The fourth electron miniband of an InGaAs-based superlattice with seven layers in 27.2 nm

At zero in-plane momentum, an electron's envelope u(z) has H = −(d/dz) p (d/dz) + V, with p = (38.1/m) meV nm² for a relative mass m. These model layers repeat without end:

layer | material | d (nm) | V (meV) | m
1 | In0.52Al0.48As | 1.5 | 520 | 0.075
2 | In0.53Ga0.47As | 7 | 0 | 0.043
3 | In0.52Al0.48As | 1.2 | 520 | 0.075
4 | In0.53Ga0.47As | 7 | 0 | 0.043
5 | In0.52Al0.48As | 1 | 520 | 0.075
6 | In0.53Ga0.47As | 7 | 0 | 0.043
7 | InP | 2.5 | 240 | 0.08

Enclose miniband 4 for all Bloch vectors, in meV.

All bounds are rounded outwards (lower ones down, upper ones up). Widths, gaps and percentages come from the printed bounds.

A free (Neumann) cut lets u jump, so it can only lower the levels. A hard (Dirichlet) one forces u = 0, and can only raise them. Neither leaves any dependence on the Bloch vector. Cutting all seven interfaces leaves boxes with levels V + p(jπ/d)², from j = 0 if free and j = 1 if hard. Here p ≈ 508.0, 886.0, 508.0, 886.0, 508.0, 886.0, 476.3 and pπ²/d² ≈ 2228, 178.5, 3482, 178.5, 5014, 178.5, 752.1. Rounded outwards, the free levels start 0, 0, 0, 178, 178 and the hard ones 179, 179, 179, 714, 714.

Cutting through the middles of layers 1, 3 and 5 leaves three wells.

between layers | lowest free levels ≥ | lowest hard levels ≤
1 and 3 | 56.6, 260.2 | 107.8, 439.1
3 and 5 | 50.7, 250.4 | 115.1, 466.6
5 and 1 | 53.6, 238.8, 445.8 | 83.1, 334.5, 650.4

Sorted, these put miniband 4 in [238.8, 334.5] and miniband 5 above 250.4, which doesn't separate them.

Each level is certified by a count. A layer's solution with end values u and w gives ⟨H − E⟩ = a(u² + w²) − 2buw, where q = √(|E − V|/p), a = pq cot qd and b = pq/sin qd (hyperbolic if E < V). Adding these forms gives an exact Schur complement, a cyclic matrix in which neighbouring interfaces couple by −b (the last by +b if u is antiperiodic). So the levels below E number Σ ⌊qd/π⌋, over layers with E > V, plus that matrix's negative pivots (Wittrick–Williams).

By Floquet theory the bottom of miniband 4 is the fourth antiperiodic level. At E = 247.6, with p and q unrounded in the later columns:

layer | E − V | q | qd | a | b
1 | −272.4 | 0.7323 | 1.098 | 465.035 | 279.067
2 | 247.6 | 0.5286 | 3.700 | 749.121 | −883.497
3 | −272.4 | 0.7323 | 0.879 | 527.067 | 373.391
4 | 247.6 | 0.5286 | 3.700 | 749.121 | −883.497
5 | −272.4 | 0.7323 | 0.732 | 595.711 | 465.288
6 | 247.6 | 0.5286 | 3.700 | 749.121 | −883.497
7 | 7.6 | 0.1263 | 0.316 | 184.124 | 193.704

From the interface before layer 1, the diagonal is 649.159, 1214.156, 1276.188, 1276.188, 1344.832, 1344.832, 933.245 and the corner entry 193.704. These rounded entries have pivots 649, 1094, 563, 1028, 586, 975, 0.22, of the same signs as the exact ones, so the count is 3 + 0 = 3 and the bottom is above 247.6.

The top of miniband 4 is the fourth periodic level. At E = 260.9:

layer | E − V | q | qd | a | b
1 | −259.1 | 0.7142 | 1.071 | 459.277 | 281.625
2 | 260.9 | 0.5426 | 3.798 | 623.536 | −787.380
3 | −259.1 | 0.7142 | 0.857 | 522.229 | 375.634
4 | 260.9 | 0.5426 | 3.798 | 623.536 | −787.380
5 | −259.1 | 0.7142 | 0.714 | 591.566 | 467.255
6 | 260.9 | 0.5426 | 3.798 | 623.536 | −787.380
7 | 20.9 | 0.2095 | 0.524 | 172.756 | 199.495

From the interface before layer 1, the diagonal is 632.033, 1082.813, 1145.765, 1145.765, 1215.102, 1215.102, 796.292 and the corner entry −199.495. These rounded entries have pivots 632, 957, 498, 863, 496, 775, −0.68, of the same signs as the exact ones, so the count is 3 + 1 = 4 and the top is below 260.9.

Bisecting on the same count gives the levels for each choice of cut:

cut at | bottom ≥ | top ≤ | excess over the last row's width | time
every interface | 178 | 714 | 3954% | –
every barrier | 238.8 | 334.5 | 624% | 0.6 s
middle of layer 1 only | 247.56 | 260.84 | 0.45% | 0.1 s on average
middle of layer 2 only | 104 | 297 | 1360% | –
middle of layer 3 only | 245.1 | 269.7 | 86% | –
middle of layer 4 only | 100 | 275 | 1224% | –
middle of layer 5 only | 241.8 | 297.2 | 319% | –
middle of layer 6 only | 109 | 263 | 1065% | –
middle of layer 7 only | 239.9 | 273.2 | 152% | –
no cut | 247.61 | 260.83 | – | 66 ms

The free cut in layer 5 loses about 5.8 at the bottom. Adding γu² just after it and subtracting γu² just before it changes nothing in the uncut crystal, but makes the bound 245.87 at γ = 39, 247.61 at γ = 77 and 240.79 at γ = 150 meV nm. These γ are chosen from the uncut crystal's edge state, as about half, once and twice its p(du/dz)/u ≈ 77.3 there.

With no cut, the bottom is also at most 247.62 and the top at least 260.82, so the width lies in [13.20, 13.22]. Miniband 3 ends in [100.12, 100.13], so the gap below lies in [147.48, 147.50]. Miniband 5 starts in [297.16, 297.17], so the gap above lies in [36.33, 36.35].